Free energy of the spin-½ XY ferromagnet in a field on the bilayer trellis lattice at T = 5

The infinite bilayer trellis lattice has sites A, B, C and D in each cell (x,y). The bonds are A–A(1,0), A–B, A–C, A–C(−1,0), A–C(0,−1), B–B(1,0), B–D, B–D(−1,0), B–D(0,−1), C–C(1,0), C–D, D–D(1,0) and their translates, where a bare letter means cell 0. Each site has Pauli matrices X, Y, Z, and H is the sum of −XᵢXⱼ − YᵢYⱼ over bonds and −Zᵢ over sites. Bound f = −T ln tr e^(−H/T) per site.

Bounds are rounded outwards (lower ones down, upper ones up). Gaps and their scale Δ come from the printed numbers, and Δ is rounded up.

Cover the lattice with copies of a tile of N sites. The product of their Gibbs states gives Nf ≤ −T ln tr e^(−H_tile/T) + ⟨cut bonds⟩ (Gibbs–Bogoliubov).

The tile 1 = A, 2 = B, 3 = C, 4 = D has these levels, with Sᶻ = ΣZᵢ/2.
Sᶻ = 0: on ↑↑↓↓, ↑↓↑↓, ↑↓↓↑, ↓↑↑↓, ↓↑↓↑, ↓↓↑↑, [0, 0, −2, −2, 0, 0; 0, 0, −2, −2, 0, 0; −2, −2, 0, 0, −2, −2; −2, −2, 0, 0, −2, −2; 0, 0, −2, −2, 0, 0; 0, 0, −2, −2, 0, 0] gives −4√2, 0 (×4), 4√2
Sᶻ = ±1: on ↑↑↑↓, ↑↑↓↑, ↑↓↑↑, ↓↑↑↑, [0, −2, −2, 0; −2, 0, 0, −2; −2, 0, 0, −2; 0, −2, −2, 0] gives −4, 0 (×2), 4
Sᶻ = ±2: 0
These are without the field, which adds −2 Sᶻ.
The trace is e^(6/5) + e^(1.13) + e^(4/5) + 3e^(2/5) + 4 + … ≈ 20.205, and the cut bonds average zero, so f ≤ −3.7574.

These are the bounds from the most compact tiles found, with times that leave out that search.
N | bonds kept | f ≤ | time
4 | 4 of 12 | −3.7574 | 0.01 s
8 | 14 of 24 | −3.9390 | 0.03 s
12 | 24 of 36 | −4.0004 | 1 s

Now order the sites by y, then x, then letter. Give each a shield, a few earlier sites, and let h be its bonds to earlier sites plus its field. By strong subadditivity, f is at least the mean over sites of ⟨h⟩ − T[S(site and shield) − S(shield)]. Each term alone is at least −T ln λmax(R), where R is e^(−h/T) traced over the site.
A has the earlier neighbours C(−1,0), A(−1,0), C(0,−1), and R has eigenvalues 2.116 (×2), 2.127 (×2), 2.275, 2.308, 2.626, 2.637. Its shield then grows by D(−1,0), C(1,−1).
B has the earlier neighbours A, D(−1,0), B(−1,0), D(0,−1), and R spans 2.040 to 3.086. Its shield then grows by D(1,−1).
C has the earlier neighbours A, C(−1,0), and R has eigenvalues 2.040, 2.195, 2.216, 2.371. Its shield then grows by B, C(1,−1), D(−1,0).
D has the earlier neighbours C, B, D(−1,0), and R has eigenvalues 2.116 (×2), 2.127 (×2), 2.275, 2.308, 2.626, 2.637. Its shield then grows by D(1,−1), D(2,−1).
So −(5/4) ln(2.637 × 3.086 × 2.371 × 2.637) gives f ≥ −4.92. The Markov entropy decomposition instead minimizes that mean over density matrices that agree wherever their images under H's symmetries overlap, with shields grown to k sites. Its gap to the best tiling's f ≤ −4.0004 is given relative to Δ = 0.849, the most that the best lower bound lets f lie below −T ln 2.
k | unknown averages | f ≥ | gap/Δ | time
2 | 144 | −4.5380 | 63% | 0.6 s
3 | 155 | −4.4702 | 55% | 0.4 s
4 | 389 | −4.4209 | 50% | 1 s
5 | 1693 | −4.3144 | 37% | 15 s

These are some uncertified averages in the density matrices that attain those bounds.
average | k = 2 | k = 3 | k = 5
⟨XX⟩ on A, A(1,0) | 0.308 | 0.316 | 0.275
⟨XX⟩ on A, B | 0.346 | 0.308 | 0.276
⟨XX⟩ on A, C | 0.339 | 0.309 | 0.291
⟨XX⟩ on A, C(0,−1) | 0.346 | 0.336 | 0.277
⟨Z⟩ on A | 0.139 | 0.142 | 0.148
⟨XX⟩ on C(−1,0), C(0,−1) | 0.510 | 0.447 | 0.187
⟨XX⟩ on A(−1,0), C(0,−1) | 0.466 | 0.497 | 0.215
⟨XX⟩ on A, D(−1,0) | 0.510 | 0.241 | 0.202
⟨XX⟩ on A, B(−1,0) | 0.466 | 0.549 | 0.195

With translations as the only lattice symmetry, k = 3 gives −4.5197. For comparison, the high-temperature series −T ln 2 − (7/2)T⁻¹ − 2T⁻² + (37/12)T⁻³ is no bound. It is set beside the bounds on f here.
T | k = 3 ≥ | tiles ≤ | series
20 | −14.102 | −13.991 | −14.043
10 | −7.419 | −7.192 | −7.298
5 | −4.471 | −4.000 | −4.221
5/2 | −3.617 | −2.776 | −3.256
5/4 | −3.572 | −2.488 | −3.368